The curvature of the energy in N for hard-core bosons on a square pyramid

The bonds ⟨ij⟩ are 1–2, 1–4, 1–5, 2–3, 2–5, 3–4, 3–5, 4–5. N bosons, at most one to a site, have H = Σ [V nᵢnⱼ − t(bᵢ†bⱼ + bⱼ†bᵢ)]. With E(N) the lowest eigenvalue, is G = E(N + 1) + E(N − 1) − 2E(N) positive?
  (a) N = 2; t = 1; V = 1
  (b) N = 2; t = 1; V = 4
  (c) N = 2; t = 3; V = −2

Bounds are rounded outwards (lower ones down, upper ones up). Percentages come from the rounded numbers as printed.

(a) Take N = 1. No off-diagonal element is positive, so by Perron–Frobenius some ground state is nonnegative and has every symmetry. Up to the site permutations (1 2 3 4) and (1 3), the amplitudes (with their weights) are ψ₁ on 10000 (4), ψ₂ on 00001 (1). The weight w counts the configurations that share an amplitude. H is symmetric for the squared norm Σ wψ², and ⟨H⟩ = Σ wψ(Hψ)/Σ wψ². On the amplitudes, H acts as
  (Hψ)₁ = −2ψ₁ − ψ₂
  (Hψ)₂ = −4ψ₁
For any positive ψ, the lowest level is a weighted average of the entry-by-entry ratios Hψ/ψ, as the overlap of ψ with that nonnegative ground state shows. So the least ratio is a lower bound (Barta), while ⟨H⟩ is an upper bound. ψ = (17, 21) gives Hψ = (−55, −68), with ratios of about −3.24, −3.24. The least gives E(1) ≥ −68/21 ≥ −3.2381, and ⟨H⟩ = (−3740 − 1428)/(1156 + 441) = −5168/1597 ≤ −3.2360.

Take N = 2. The amplitudes (with their weights) are ψ₁ on 11000 (4), ψ₂ on 10100 (2), ψ₃ on 10001 (4). Now
  (Hψ)₁ = ψ₁ − 2ψ₂ − 2ψ₃
  (Hψ)₂ = −4ψ₁ − 2ψ₃
  (Hψ)₃ = −2ψ₁ − ψ₂ − ψ₃
ψ = (21, 31, 23) gives Hψ = (−87, −130, −96), with ratios of about −4.14, −4.19, −4.17. The least gives E(2) ≥ −130/31 ≥ −4.1936, and ⟨H⟩ = (−7308 − 8060 − 8832)/(1764 + 1922 + 2116) ≤ −4.1709.

Take N = 3. The amplitudes (with their weights) are ψ₁ on 11100 (4), ψ₂ on 11001 (4), ψ₃ on 10101 (2). Now
  (Hψ)₁ = −2ψ₂ − ψ₃
  (Hψ)₂ = −2ψ₁ + 3ψ₂ − 2ψ₃
  (Hψ)₃ = −2ψ₁ − 4ψ₂ + 2ψ₃
ψ = (32, 24, 35) gives Hψ = (−83, −62, −90), with ratios of about −2.59, −2.58, −2.57. The least gives E(3) ≥ −83/32 ≥ −2.5938, and ⟨H⟩ = (−10624 − 5952 − 6300)/(4096 + 2304 + 2450) ≤ −2.5848.

Hence G ≥ −2.5938 − 3.2381 − 2·(−4.1709) = 2.5099 and G ≤ −2.5848 − 3.236 − 2·(−4.1936) = 2.5664, a range of 2.2% of the uncertified numerical value 2.521. So G > 0, and at any chemical potential μ strictly between −0.9328 and 1.5771, E − μN is lower at N = 2 than at 1 or 3.

(b) Take N = 1. Up to the site permutations (1 2 3 4) and (1 3), the amplitudes (with their weights) are ψ₁ on 10000 (4), ψ₂ on 00001 (1). Now
  (Hψ)₁ = −2ψ₁ − ψ₂
  (Hψ)₂ = −4ψ₁
ψ = (17, 21) gives Hψ = (−55, −68), with ratios of about −3.24, −3.24. The least gives E(1) ≥ −68/21 ≥ −3.2381, and ⟨H⟩ = (−3740 − 1428)/(1156 + 441) = −5168/1597 ≤ −3.2360.

Take N = 2. The amplitudes (with their weights) are ψ₁ on 11000 (4), ψ₂ on 10100 (2), ψ₃ on 10001 (4). Now
  (Hψ)₁ = 4ψ₁ − 2ψ₂ − 2ψ₃
  (Hψ)₂ = −4ψ₁ − 2ψ₃
  (Hψ)₃ = −2ψ₁ − ψ₂ + 2ψ₃
ψ = (17, 39, 16) gives Hψ = (−42, −100, −41), with ratios of about −2.47, −2.56, −2.56. The least gives E(2) ≥ −100/39 ≥ −2.5642, and ⟨H⟩ = (−2856 − 7800 − 2624)/(1156 + 3042 + 1024) = −6640/2611 ≤ −2.5430.

Take N = 3. The amplitudes (with their weights) are ψ₁ on 11100 (4), ψ₂ on 11001 (4), ψ₃ on 10101 (2). Now
  (Hψ)₁ = 6ψ₁ − 2ψ₂ − ψ₃
  (Hψ)₂ = −2ψ₁ + 12ψ₂ − 2ψ₃
  (Hψ)₃ = −2ψ₁ − 4ψ₂ + 8ψ₃
ψ = (2, 1, 2) gives Hψ = (8, 4, 8), and the ratios are all equal, so E(3) = 4.

Hence G ≥ 4 − 3.2381 − 2·(−2.543) = 5.8479 and G ≤ 4 − 3.236 − 2·(−2.5642) = 5.8924, a range of 0.76% of the numerical value 5.850. So G > 0, and at any chemical potential μ strictly between 0.6951 and 6.543, E − μN is lower at N = 2 than at 1 or 3.

(c) Take N = 1. Up to the site permutations (1 2 3 4) and (1 3), the amplitudes (with their weights) are ψ₁ on 10000 (4), ψ₂ on 00001 (1). Now
  (Hψ)₁ = −6ψ₁ − 3ψ₂
  (Hψ)₂ = −12ψ₁
ψ = (17, 21) gives Hψ = (−165, −204), with ratios of about −9.71, −9.71. The least gives E(1) ≥ −68/7 ≥ −9.7143, and ⟨H⟩ = (−11220 − 4284)/(1156 + 441) ≤ −9.7082.

Take N = 2. The amplitudes (with their weights) are ψ₁ on 11000 (4), ψ₂ on 10100 (2), ψ₃ on 10001 (4). Now
  (Hψ)₁ = −2ψ₁ − 6ψ₂ − 6ψ₃
  (Hψ)₂ = −12ψ₁ − 6ψ₃
  (Hψ)₃ = −6ψ₁ − 3ψ₂ − 8ψ₃
ψ = (11, 13, 13) gives Hψ = (−178, −210, −209), with ratios of about −16.18, −16.15, −16.08. The least gives E(2) ≥ −178/11 ≥ −16.1819, and ⟨H⟩ = (−7832 − 5460 − 10868)/(484 + 338 + 676) ≤ −16.1281.

Take N = 3. The amplitudes (with their weights) are ψ₁ on 11100 (4), ψ₂ on 11001 (4), ψ₃ on 10101 (2). Now
  (Hψ)₁ = −10ψ₁ − 6ψ₂ − 3ψ₃
  (Hψ)₂ = −6ψ₁ − 6ψ₂ − 6ψ₃
  (Hψ)₃ = −6ψ₁ − 12ψ₂ − 4ψ₃
ψ = (33, 32, 38) gives Hψ = (−636, −618, −734), with ratios of about −19.27, −19.31, −19.32. The least gives E(3) ≥ −367/19 ≥ −19.3158, and ⟨H⟩ = (−83952 − 79104 − 55784)/(4356 + 4096 + 2888) ≤ −19.2980.

Hence G ≥ −19.3158 − 9.7143 − 2·(−16.1281) = 3.2261 and G ≤ −19.298 − 9.7082 − 2·(−16.1819) = 3.3576, a range of 4.0% of the numerical value 3.250. So G > 0, and at any chemical potential μ strictly between −6.4138 and −3.1877, E − μN is lower at N = 2 than at 1 or 3.